Is the CCSD density matrix that of any state? Cis-difluorodiazene (FNNF) with N1–F1 at 2 Å, (10e, 9o)

The model geometry is planar C2v, with these bond lengths in Å: N1–F1, N2–F2 1.36; N1–N2 1.21. Angle: F1–N1–N2 115°. Dihedral: F1–N1–N2–F2 0°. From there N1–F1 is set to 2 Å, the pieces moving rigidly. H is the Coulomb Hamiltonian of 10 electrons in the 9 natural orbitals of a ¹A′ CASSCF/cc-pVDZ solution, with 11 inner orbitals (9 a′, 2 a″) kept full. This finite model is defined by its integrals in double precision, and its lower bounds say nothing about the continuum.

Orbitals (Cs labels; main atomic weights):
1 (a′): σ(N1–N2, N2–F2); N2 2s 61%, N1 2p 25%
2 (a′): σ(N1–N2); N2 2p 56%, N1 2p 35%
3 (a′): σ(N2–F2); F2 2p 48%, N2 2p 40%
4 (a″): π(N1–N2); N2 2p 50%, N1 2p 49%
5 (a′): σ(N1–F1); F1 2p 57%, N1 2p 31%
6 (a′): σ*(N1–F1); N1 2p 41%, F1 2p 41%
7 (a″): π*(N1–N2); N1 2p 50%, N2 2p 47%
8 (a′): σ*(N2–F2); N2 2p 46%, F2 2p 27%
9 (a′): σ*(N1–N2); N2 2p 35%, N1 2p 34%

The determinant Φ with occupations |222220000⟩ lies at −307.4706 hartree. E is H's lowest singlet eigenvalue, in millihartree (mEh) from there, and −E will be called the correlation energy. Which positivity conditions do the CCSD moments break, and does that take the CCSD energy below E?

Energy bounds are rounded outwards (lower ones down, upper ones up), and the Hartree–Fock, MP2, CCSD and CCSD(T) energies towards E. The bounds' gaps, and the percentages that follow, come from the printed numbers.

⟨H⟩ is linear in the one- and two-electron density matrices (the moments), so its minimum under conditions that every state obeys is a lower bound, here certified in interval arithmetic. The minimizing moments are called the optimum. With annihilators a, occupations n = a†a and their total N, ⟨B†B⟩ ≥ 0 for any linear combination B of monomials aa (D), a†a† (Q) or a†a (G). For aaa (T1) or a†aa (T2), the three-electron terms cancel in ⟨B†B + BB†⟩ ≥ 0. The moments are spin-invariant, and obey the sum rules ⟨X(N − 10)⟩ = ⟨XS_z⟩ = 0 for X = 1 or a†a.

Full CI (2,744 ¹A′ functions) gives a state Ψ with the leading weights |222220000⟩ 0.736, |222202000⟩ 0.173, |222020200⟩ 0.021, |220220020⟩ 0.0079, |221211010⟩ 0.0071, |212120101⟩ 0.0060. Ψ proves E ≤ −275.231 and is numerically exact, so a lower bound's gap to that is its own slack. MP2, CCSD (iterated from the CISD amplitudes) and CCSD(T) are floating-point values for the same H, on the restricted Hartree–Fock solution that Φ relaxes to. Its HOMO–LUMO gap is 0.44 hartree. In mEh from Φ, it lies at −7.543, MP2 at −204.485, CCSD at −267.112 and CCSD(T) at −275.118.

The CCSD moments are symmetrized matrix elements between its left (Λ) and right states. They obey the sum rules and give its energy, but since the two states differ, squares need not be positive. Like the optima, they are uncertified. In this selection, n with no arrow counts both spins, and S is an orbital's spin.
rounded mean of | Ψ | CCSD | DQG+T1+T2 | DQG
n₁ | 1.985 | 1.988 | 1.985 | 1.972
n₂ | 1.971 | 1.975 | 1.970 | 1.959
n₃ | 1.951 | 1.952 | 1.949 | 1.942
n₄ | 1.918 | 1.920 | 1.915 | 1.899
n₅ | 1.613 | 1.642 | 1.611 | 1.607
n₆ | 0.401 | 0.368 | 0.403 | 0.423
n₇ | 0.086 | 0.083 | 0.089 | 0.108
n₈ | 0.050 | 0.048 | 0.052 | 0.059
n₉ | 0.025 | 0.023 | 0.026 | 0.031
a†₆↑a†₆↓a₅↓a₅↑ | −0.380 | −0.371 | −0.379 | −0.383
a†₇↑a†₇↓a₄↓a₄↑ | −0.161 | −0.166 | −0.163 | −0.165
a†₈↑a†₈↓a₃↓a₃↑ | −0.102 | −0.105 | −0.102 | −0.111
S₄·S₇ | −0.014 | −0.010 | −0.013 | −0.016
S₂·S₉ | −0.007 | −0.007 | −0.007 | −0.008

An eigenvalue is the least value of a condition's mean square over B with coefficients of norm 1. For the CCSD moments:
condition | eigenvalue | its operator B
D | −0.00061 | 0.75 a₈↓a₈↑ − 0.41 a₈↓a₆↑ + 0.41 a₈↑a₆↓ − 0.13 a₉↓a₈↑ + 0.13 a₉↑a₈↓ + …
Q | −0.00057 | 0.66 a†₃↑a†₃↓ − 0.49 a†₃↑a†₅↓ + 0.49 a†₃↓a†₅↑ + 0.12 a†₁↑a†₁↓ − 0.12 a†₄↑a†₄↓ + …
G | −0.00085 | 0.36 a†₄↑a₇↑ + 0.36 a†₄↓a₇↓ − 0.29 a†₂↑a₆↑ − 0.29 a†₂↓a₆↓ + 0.26 a†₃↑a₆↑ + …
T1 | −0.00011 | 0.49 a₇↓a₇↑a₁↑ + 0.42 a₇↓a₇↑a₂↑ − 0.34 a₈↓a₈↑a₁↑ − 0.29 a₇↑a₆↓a₄↑ + 0.28 a₇↓a₆↑a₄↑ + …
T2 | −0.0043 | 0.40 n₆↓a₆↑ + 0.38 a†₆↓a₅↓a₅↑ − 0.31 n₅↓a₆↑ − 0.28 n₅↑a₆↑ + 0.20 n₈↓a₆↑ + …

CCSD violates D, for example on orbitals 1 [σ(N1–N2, N2–F2)], 3 [σ(N2–F2)], 5 [σ(N1–F1)], 6 [σ*(N1–F1)] and 8 [σ*(N2–F2)]. Take B₁ = a₃↑a₁↑, B₂ = a₅↑a₃↑ and B₃ = a₈↑a₆↑.
rounded mean of | Ψ | CCSD
B₁†B₁ = n₁↑n₃↑ | 0.968368 | 0.970050
B₂†B₂ = n₃↑n₅↑ | 0.785959 | 0.798182
B₃†B₃ = n₆↑n₈↑ | 0.004882 | 0.001041
B₁†B₂ = −n₃↑a†₁↑a₅↑ | 0.000187 | 0.005026
B₁†B₃ = a†₁↑a†₃↑a₈↑a₆↑ | −0.007210 | −0.006225
B₂†B₃ = a†₃↑a†₅↑a₈↑a₆↑ | −0.027736 | −0.028756
For B = B₁ + 4B₂ + 106B₃, the last column gives ⟨B†B⟩ = 0.970050 + 16×0.798182 + 11236×0.001041 + 8×0.005026 − 212×0.006225 − 848×0.028756 = −0.226942, against 43.350712 in Ψ.

CCSD violates Q, for example on orbitals 2 [σ(N1–N2)], 4 [π(N1–N2)] and 7 [π*(N1–N2)]. Take B₁ = a†₇↑a†₇↓, B₂ = a†₄↑a†₄↓ and B₃ = a†₂↑a†₂↓.
rounded mean of | Ψ | CCSD
B₁†B₁ = (1−n₇↑)(1−n₇↓) = 1 − n₇↑ − n₇↓ + n₇↑n₇↓ | 0.94431 | 0.94784
B₂†B₂ = (1−n₄↑)(1−n₄↓) = 1 − n₄↑ − n₄↓ + n₄↑n₄↓ | 0.02849 | 0.02904
B₃†B₃ = (1−n₂↑)(1−n₂↓) = 1 − n₂↑ − n₂↓ + n₂↑n₂↓ | 0.00487 | 0.00425
B₁†B₂ = a₇↓a₇↑a†₄↑a†₄↓ = a†₄↑a†₄↓a₇↓a₇↑ | −0.16131 | −0.16584
B₁†B₃ = a₇↓a₇↑a†₂↑a†₂↓ = a†₂↑a†₂↓a₇↓a₇↑ | −0.01533 | −0.01490
B₂†B₃ = a₄↓a₄↑a†₂↑a†₂↓ = a†₂↑a†₂↓a₄↓a₄↑ | 0.00344 | 0.00353
For B = B₁ + 6B₂ − B₃, the last column gives ⟨B†B⟩ = 0.94784 + 36×0.02904 + 0.00425 − 12×0.16584 + 2×0.01490 − 12×0.00353 = −0.00511, against 0.02848 in Ψ.

CCSD violates G, for example on orbitals 1 [σ(N1–N2, N2–F2)], 4 [π(N1–N2)], 6 [σ*(N1–F1)] and 7 [π*(N1–N2)]. Take B₁ = a†₇↑a₄↓, B₂ = a†₄↑a₇↓ and B₃ = a†₁↑a₆↓.
rounded mean of | Ψ | CCSD
B₁†B₁ = n₄↓(1−n₇↑) = n₄↓ − n₄↓n₇↑ | 0.94571 | 0.94946
B₂†B₂ = (1−n₄↑)n₇↓ = n₇↓ − n₄↑n₇↓ | 0.02989 | 0.03066
B₃†B₃ = (1−n₁↑)n₆↓ = n₆↓ − n₁↑n₆↓ | 0.00172 | 0.00044
B₁†B₂ = a†₄↓a₇↑a†₄↑a₇↓ = −a†₄↑a†₄↓a₇↓a₇↑ | 0.16131 | 0.16584
B₁†B₃ = a†₄↓a₇↑a†₁↑a₆↓ = a†₁↑a†₄↓a₇↑a₆↓ | 0.01425 | 0.01352
B₂†B₃ = a†₇↓a₄↑a†₁↑a₆↓ = −a†₁↑a†₇↓a₆↓a₄↑ | 0.00273 | 0.00316
For B = B₁ − 7B₂ + 15B₃, the last column gives ⟨B†B⟩ = 0.94946 + 49×0.03066 + 225×0.00044 − 14×0.16584 + 30×0.01352 − 210×0.00316 = −0.02896, against 0.39318 in Ψ.

The lower bounds L are:
conditions | L | gap over −E | seconds
DQ | −1757.717 | 539% | 0.4
DQG | −307.860 | 12% | 0.6
DQG+T1 | −290.546 | 5.6% | 1.5
DQG+T1+T2 | −276.995 | 0.64% | 12
Each comes with an identity ⟨H⟩ − L = a sum of squares, which holds for any moments that obey the sum rules. Split by condition, the certificates found give, in mEh:
certificate | moments | D | Q | G | T1 | T2 | rounding | ⟨H⟩ − L
DQ | Ψ | 283.079 | 1199.405 | – | – | – | 0.002 | 1482.486
DQ | CCSD | 280.266 | 1210.338 | – | – | – | 0.001 | 1490.605
DQG | Ψ | 2.226 | 6.928 | 23.472 | – | – | 0.003 | 32.629
DQG | CCSD | 2.221 | 7.723 | 30.804 | – | – | 0.000 | 40.748
DQG+T1 | Ψ | 0.218 | 1.264 | 5.768 | 8.064 | – | 0.001 | 15.315
DQG+T1 | CCSD | 0.168 | 2.103 | 11.820 | 9.343 | – | 0.000 | 23.434
DQG+T1+T2 | Ψ | 0.000 | 0.070 | 0.419 | 0.030 | 1.243 | 0.002 | 1.764
DQG+T1+T2 | CCSD | 0.000 | 0.364 | 2.329 | 0.115 | 7.075 | 0.000 | 9.883

CCSD is at least 8.119 mEh above E (about 2.9% of −E), although no state has its moments. CCSD(T) is at least 0.113 mEh above E (about 0.041% of −E). MP2 is at least 70.746 mEh above E (about 26% of −E).